Bounds from concavity in the Kondo lattice model on a branched chain with three sites per cell at n = 1

Spin-½ electrons move on an infinite one-dimensional lattice with sites A, B and C in each cell. Each site i also has a localized spin ½, labelled i′. Each cell's bonds, with the far end's cell offset in brackets, are of three types:
  α: A–B
  β: A–C
  γ: B–B(1)
Coordination numbers are 2 for A, 3 for B, and 1 for C.

  H = −Σ_bonds t T_ij + Σ_sites J_K S_i·S_i′,

with T_ij = Σ_σ (c†_iσ c_jσ + h.c.) and S_i the spin at i. Here t = 1 and J_K = 3. There is n = 1 electron per site, and e is the ground-state energy per site. What do energy bounds at other values of J_K prove about w = ⟨∂H/∂J_K⟩ per site, in any ground state at J_K = 3?

Bounds on e and w are rounded outwards (lower ones down, upper ones up). Gaps come from the printed numbers.

Here w = (1/3)⟨S_i·S_i′ on A⟩ + (1/3)⟨S_i·S_i′ on B⟩ + (1/3)⟨S_i·S_i′ on C⟩, averaged over equivalent terms. The ground state at J_K = 3 is a trial state at any other J_K, so e(J_K) ≤ e(3) + (J_K − 3)w. A lower bound at a larger J_K therefore limits w from below, and one at a smaller J_K from above.

Lower bounds come from Anderson's argument. In a symmetry-averaged state equivalent terms have equal means, so one cell of H has the same mean as any cluster operator h with the same total coefficient for each type of term. That mean is at least the lowest level of h over all particle numbers, or the sum of these if several clusters share h. The coefficients are optimized on the sites A0 B0 C0 (I) and A0 B0 B1 (II), and then on B0 A1 B1 C1 B2, there with T_ij and S_i·S_j allowed on further pairs, in 1 s a point. Sites are named by position, so B1 is site B of cell 1. Upper bounds are from matrix-product states of bond dimension up to 56. The gap between the two is given relative to the energy that the upper bound gains over uncorrelated sites, filled at random so as to minimize just the on-site terms.

At J_K = 3, with sites numbered from 1 as listed, the coefficients on three sites round to
  h on I = −0.53 T_12 − T_13 + 3 S_1·S_1′ + 3 S_3·S_3′.
  h on II = −0.47 T_12 − T_23 + 2.8 S_2·S_2′ + 0.2 S_3·S_3′.
With 0, 1, 2, … electrons the lowest levels are about 0.00, −2.98, −4.853, −4.867, −4.853, −2.98, 0.00 on I; 0.00, −2.57, −2.886, −2.890, −2.886, −2.57, 0.00 on II. The proved minima give e ≥ [−4.8673 − 2.8897]/3 ≥ −2.5857.

At J_K = 6, the coefficients on three sites round to
  h on I = −0.51 T_12 − T_13 + 6 S_1·S_1′ + 6 S_3·S_3′.
  h on II = −0.49 T_12 − T_23 + 5.89 S_2·S_2′ + 0.11 S_3·S_3′.
The levels are about 0.00, −5.13, −9.170, −9.172, −9.170, −5.13, 0.00 on I; 0.00, −4.68, −4.791, −4.792, −4.791, −4.68, 0.00 on II. The proved minima give e ≥ [−9.1716 − 4.7919]/3 = −4.6545.

The table's other lower bounds, including all those on 5 sites, come from separate certificates that are not shown. Unless stated otherwise, what follows uses the better lower bound in each row.
J_K | lower bound, 3 sites | lower bound, 5 sites | upper bound | uncorrelated sites | gap
0 | −1.4908 | −1.3190 | – | – | –
0.75 | −1.5673 | −1.3794 | – | – | –
1.5 | −1.7890 | −1.6187 | −1.5799 | −1.1250 | 8.5%
2.25 | −2.1466 | −2.0100 | – | – | –
3 | −2.5857 | −2.4848 | −2.4795 | −2.2500 | 2.3%
4.5 | −3.5870 | −3.5272 | – | – | –
6 | −4.6545 | −4.6129 | −4.6123 | −4.5000 | 0.53%
9 | −6.8507 | −6.8246 | – | – | –
12 | −9.0749 | −9.0558 | – | – | –

The chords from J_K = 3 are:
  to 0: w ≤ (−2.4795 + 1.3190)/3 ≤ −0.386
  to 0.75: w ≤ (−2.4795 + 1.3794)/2.25 ≤ −0.488
  to 1.5: w ≤ (−2.4795 + 1.6187)/1.5 ≤ −0.573
  to 2.25: w ≤ (−2.4795 + 2.0100)/0.75 ≤ −0.626
  to 4.5: w ≥ (−3.5272 + 2.4795)/1.5 ≥ −0.699
  to 6: w ≥ (−4.6129 + 2.4795)/3 ≥ −0.712
  to 9: w ≥ (−6.8246 + 2.4795)/6 ≥ −0.725
  to 12: w ≥ (−9.0558 + 2.4795)/9 ≥ −0.731
So −0.699 ≤ w ≤ −0.626, from J_K = 4.5 and 2.25. The trial state has −0.671 (uncertified). With three sites the range is −0.725 to −0.460.

At J_K = 1.5 the best chords go to 2.25 and 0.75: w ≥ (−2.0100 + 1.5799)/0.75 ≥ −0.574 and w ≤ (−1.5799 + 1.3794)/0.75 ≤ −0.267, against −0.481 in the trial state.
At J_K = 6 the best chords go to 9 and 4.5: w ≥ (−6.8246 + 4.6123)/3 ≥ −0.738 and w ≤ (−4.6123 + 3.5272)/1.5 ≤ −0.723, against −0.731 in the trial state.
Thus w falls by at least 0.149 from J_K = 1.5 to 6. Concavity also fills in the table: e(3.75) is at least the average of −2.4848 and −3.5272, so at least −3.0060, and at most −2.4795 + 0.75 × (−0.626) ≤ −2.9490.